Weighted clusters for the spin-1/2 ring-exchange model on a partly bond-decorated Shastry–Sutherland lattice, J = (1, 1), K = 0.2

Spins 1/2 sit on the infinite Shastry–Sutherland lattice with an extra site on each bond of one kind. Its 2D cell has six sites (A1 to A4, B1, B2), and A2(0,1) is A2 shifted by (0,1) cells. Each cell's twelve bonds form two symmetry classes:
class 1, J₁ = 1: A1–A2, A1–A2(0,1), A1–A3, A1–A3(−1,0), A2–A4, A2–A4(−1,0), A3–A4, A3–A4(0,1) (original bonds, making a connected net)
class 2, J₂ = 1: A1–B1, A2–B2, A3–B2, A4–B1(1,−1) (making three-site paths)
H = Σ J Sᵢ·Sⱼ + K Σ R counts each bond once, with K = 0.2 and ħ = 1. Each cell has a term R on the rings A1–A2–A4–A3 and A1–A2(0,1)–A4(−1,1)–A3(−1,0). It is the cyclic permutation of the four spins plus its inverse. Bound the ground-state energy per site, e.

Bounds are rounded outwards (lower ones down, upper ones up). Unless stated otherwise, gaps and percentages come from the printed numbers.

Let c₁, c₂ be the means of ⟨S·S⟩ over each class and r that of ⟨R⟩ over the rings. Then e = (4/3)c₁ + (2/3)c₂ + (1/15)r. One bond has S·S = −3/4, 1/4 at total spin 0, 1, with levels −0.75, 0.25. R lies between −2 and 2. Term by term, e ≥ −2 × 0.75 − (1/3) × 0.4 > −1.6334.

Any state bounds e from above. These repeat a unit along the given cell vectors, perhaps with commuting or disjoint gates on top, so that interval arithmetic can evaluate them on the infinite lattice.
optimized unit | repeated by | e ≤
six unentangled spins | (1,0) (0,1) | −0.5 + 10⁻⁶
one 12-site cluster | (1,1) (1,−1) | −0.6026
one 12-site cluster joined by two 4-site and one 3-site gate | (1,0) (0,2) | −0.6418

For Anderson's cluster bound, spread one cell's total couplings, 8 for c₁, 4 for c₂ and 0.4 for r, over the matching terms in a cluster, to make an operator W. Averaged over its symmetry copies, ⟨W⟩ = 6e in the ground state, so e ≥ λ/6 for its lowest eigenvalue λ. The weights can be tuned, and other terms added with weights that cancel over equivalent places, since neither changes that average. These are six of 50 clusters tried with tuned weights, each the best trade-off of bound and simplicity in its size range, except V, picked as a weaker contrast:
I, A1 with its five neighbours and one further site: A1, B1, A4(−1,1), A2(0,1), A3(−1,0), A2, A3
II, A1 with its five neighbours and three further sites: A1, B1, A2, A3, B2, A4, A4(−1,1), A2(0,1), A3(−1,0)
III, a class-2 bond with its five neighbours and four further sites: A1, B1, A4(−1,1), A2, A3, B2, A4, A2(0,1), A3(−1,0), A2(−1,1), A3(−1,1)
IV, a class-1 square with seven of its eleven neighbours and two further sites: A1, A2, A4, A3, B2, B1, B1(1,−1), A1(1,−1), A4(−1,1), A2(1,0), A2(0,1), A3(−1,0), A3(0,−1)
V, B1 with its two neighbours and ten further sites: B1, A1, A4(−1,1), A2(0,1), A3(−1,0), A2, A3, A2(−1,1), A3(−1,1), A1(−1,0), A1(0,1), A4(−1,0), A4(0,1)
VI, A1 with its five neighbours and eight further sites: A1, B1, A2, A3, B2, A4, A4(−1,1), A2(0,1), A3(−1,0), A4(−1,0), A4(0,1), B1(1,−1), B2(−1,0), B2(0,1)

The table has certified lower bounds on e, with the number of free weights in brackets. The gap is from a row's best bound to the best trial state's energy, relative to 0.6585, that state's depth below the infinite-temperature energy 1/60.
cluster | sites | bonds by class | equal weights | tuned weights | added pair terms | added four-site terms | gap | seconds
I | 7 | 6+2 | −0.7591 | −0.7358 (3) | −0.7358 (4) | −0.7358 (7) | 14% | <0.1
II | 9 | 8+4 | −0.7917 | −0.7208 (6) | −0.7177 (10) | −0.7171 (22) | 11% | 0.5
III | 11 | 10+4 | −0.7619 | −0.7137 (7) | −0.7027 (16) | −0.7004 (115) | 8.9% | 25
IV | 13 | 12+6 | −0.7461 | −0.7056 (5) | −0.6943 (8) | not run | 8.0% | 1
V | 13 | 16+2 | −0.8340 | −0.7244 (3) | −0.7118 (10) | not run | 11% | 2
VI | 14 | 12+7 | −0.7426 | −0.7070 (10) | −0.6949 (33) | not run | 8.1% | 8
On IV, tuned weights close 39% of the gap from −0.7461 and added pair terms 11%. The 11 sites of III beat the 13 of V by 0.0114.

Number the sites of IV from 1 to 13. Each row's terms share its weight evenly.
for | terms | equal weight | mean in a ground state of that W | tuned weight
c₁ | 1–2, 1–4, 2–3, 3–4 | 8/3 | −0.276 | 4.81
c₁ | 1–11, 1–12, 3–10, 3–13 | 8/3 | −0.310 | 3.2
c₁ | 8–10, 8–13, 9–11, 9–12 | 8/3 | −0.366 | −0.01
c₂ | 1–6, 3–7 | 4/3 | −0.400 | 2.88
c₂ | 2–5, 4–5 | 4/3 | −0.487 | 0.67
c₂ | 6–9, 7–8 | 4/3 | −0.477 | 0.45
r | 1–2–3–4 | 2/15 | −0.346 | 0.26
r | 1–11–9–12, 8–10–3–13 | 4/15 | −0.259 | 0.14
Equal weights let c₁ be −0.366 on 8–10 but −0.276 on the equivalent 1–2. Tuning gives these two terms the weights −0.0025 and 1.2, and both means become −0.298 in a mixture of the tuned W's lowest states. For total Sᶻ = 1/2, 3/2, 5/2, 7/2, 9/2, W's lowest levels are −4.2333, −4.2333, −4.1436, −4.0186, −3.6092, and no other sector goes below the least of them. With these rounded weights, interval Cholesky factorization proves W ≥ −4.2333, so e ≥ −0.7056.

That optimum still tells apart operators that the lattice makes equivalent. Added terms equalize the sets (a) and (b) in turn, each the best of up to four tried, using two of the three further free weights.
set | added terms | mean just before its turn | weight
(a) | S·S on 1–3 | 0.171 | −0.87
(a) | S·S on 10–13, 11–12 | 0.250 | 0.87
(b) | S·S on 1–9, 3–8 | 0.236 | −1.22
(b) | S·S on 2–4 | 0.250 | 1.22
The eight earlier weights are now 4.24, 3.7, 0.06, 2.95, 0.69, 0.36, 0.22, 0.18. With this rounding, W ≥ −4.1666, so e ≥ −0.6945, a gain of 0.0111. With unrounded weights, the two steps bring 83% and 17% of the gain. The table's −0.6943 comes from a separate certificate, with all eight free weights tuned to seven decimals.

The best lower bound is the table's entry for IV with added pair terms, whose certificate isn't printed. So −0.6943 ≤ e ≤ −0.6418, which is 0.1418 to 0.1943 below the unentangled state's −0.5. Diagonalizing 18 sites with periods (1,1) (1,−2) gives an uncertified −0.6878.
uncertified mean | optimum of cluster IV | best trial state | difference × coefficient in e
c₁ | −0.2922 | −0.2769 | 0.0204
c₂ | −0.4340 | −0.3980 | 0.0240
r | −0.2300 | −0.1102 | 0.0080
The last column adds up to 0.0524, which differs from cluster IV's gap of 0.0525 owing to rounding.

Retuning cluster IV, without added terms, at other values of K gives these bounds, beside its uncertified means:
K | e ≥ | c₁ | c₂ | r
−0.4 | −0.7585 | −0.32 | −0.36 | 0.66
−0.2 | −0.7215 | −0.33 | −0.39 | 0.44
0 | −0.7019 | −0.32 | −0.42 | 0.13
0.4 | −0.7345 | −0.27 | −0.43 | −0.60
0.6 | −0.7829 | −0.26 | −0.41 | −0.84
1 | −0.9143 | −0.23 | −0.35 | −1.10
Used as a trial state at another K, the original ground state has energy e + ((1/3)r)(K − 0.2), which can't be below that row's bound. Since e ≤ −0.6418, K = 1 gives r ≥ (−0.9143 + 0.6418)/(4/15) ≥ −1.022 and K = −0.4 gives r ≤ (−0.7585 + 0.6418)/(−0.2) ≤ 0.584.